Effective mass along ∇y from the ground state's density, in a centred rectangular lattice with plane group cm

In the infinite continuum, H = −∇² + (∇²√ρ)/√ρ has ground state √ρ, where

ρ = 1 + 0.6 C₁ + 0.4 C₂
C₁ = cos x cos y
C₂ = sin 2y

The coordinates are the phases of the reciprocal basis vectors, in which ∇² = ∂x² + 2∂y². For small k along ∇y the lowest band is φ|k|². Bound φ = m/m*, which is also a mean-field condensate's superfluid fraction at this density.

Bounds are rounded outwards (lower ones down, upper ones up). Percentages come from the printed numbers.

For periodic u, the state √ρ exp(iκ(y + u)) has energy κ²J, where J = ⟨ρ|∇(y + u)|²⟩ is a mean over the cell. The best u is exact to order κ², so φ = min J/2. Subdividing the cell proves 0.13 ≤ ρ ≤ 1.87, so φ ≥ 0.13. By Cauchy–Schwarz, any conserved current also gives a lower bound. A uniform one gives φ ≥ 1/⟨1/ρ⟩ ≥ 0.74, and straight streamlines (Leggett) the mean of each line's harmonic mean, φ ≥ 0.76. At fixed y, ρ averages to 1 + 0.4 sin 2y, so the best u(y) gives the harmonic mean of that, φ ≤ 0.92.

Any u has a residual r = ∇·ρ∇(y + u), and correcting it would lower J by exactly ⟨r (−∇·ρ∇)⁻¹ r⟩. Replacing ρ there by its extremes puts the minimum between J − R/0.13 and J − R/1.87, where R = ⟨r (−∇²)⁻¹ r⟩. These seven waves are needed, with −∇²f = tf:

wave | t | mean square
f₁ = cos x sin y | 3 | 1/4
f₂ = cos 2y | 8 | 1/2
f₃ = cos x cos y | 3 | 1/4
f₄ = sin 2y | 8 | 1/2
f₅ = cos 2x sin 2y | 12 | 1/4
f₆ = cos x cos 3y | 19 | 1/4
f₇ = sin 4y | 32 | 1/2

∇y·∇C₁ = −2 f₁ and ∇y·∇C₂ = 4 f₂. So u = 0 has r = −1.2 f₁ + 1.6 f₂ and R = 1.2²×(1/4)/3 + 1.6²×(1/2)/8 ≈ 0.2800, giving −0.08 ≤ φ ≤ 0.93, which gains nothing from below. Next vary u in f₁ and f₂.

−∇·(C₁∇f₁) = f₄ + (3/2) f₅
−∇·(C₂∇f₁) = −(1/2) f₃ − (7/2) f₆
−∇·(C₁∇f₂) = 2 f₃ + 6 f₆
−∇·(C₂∇f₂) = 8 f₇

With coefficients c₁ and c₂, J = 2 + 0.6 c₁ − 1.6 c₂ + 0.75 c₁² + 4 c₂². Near its minimum, u = −0.4 f₁ + 0.2 f₂ has J ≈ 1.720 and
r = −0.32 f₃ + 0.24 f₄ + 0.36 f₅ − 1.28 f₆ − 0.64 f₇.
Then R ≈ 0.0428 (its largest parts being 50% from f₆, 20% from f₃ and 15% from f₇), so 0.69 ≤ φ ≤ 0.85. The best u has the symmetry of ∇y·∇ρ, and all such waves up to a cutoff give:

symmetrized waves in u | J/2 ≤ | φ ≥ | φ ≤ | width/(1 − φ) | time
5 with t ≤ 8 | 0.86 | 0.72 | 0.85 | 75% | 1 ms
14 with t ≤ 24 | 0.839 | 0.785 | 0.835 | 29% | 5 ms
33 with t ≤ 51 | 0.8287 | 0.8207 | 0.8282 | 4.3% | 1 ms
75 with t ≤ 131 | 0.82700 | 0.82600 | 0.82693 | 0.54% | 2 ms
170 with t ≤ 291 | 0.826754 | 0.826707 | 0.826750 | 0.025% | 11 ms
376 with t ≤ 659 | 0.82674119 | 0.82674083 | 0.82674117 | 0.00020% | 12 ms

So 1.20956840 ≤ m*/m ≤ 1.20956891. Second order in ρ − 1 gives 1 − 0.2800/2, which is provably too high, by about 19% of 1 − φ. Along ∇x, φ lies in [0.967, 0.968], so that direction is lighter.

Changing the modulation gives:

ρ | second order | certified φ
1 + 0.3 C₁ + 0.2 C₂ | 0.965 | [0.963, 0.964]
1 + 0.4 C₂ | 0.920 | [0.916, 0.917]
1 + 0.6 C₁ | 0.940 | [0.936, 0.937]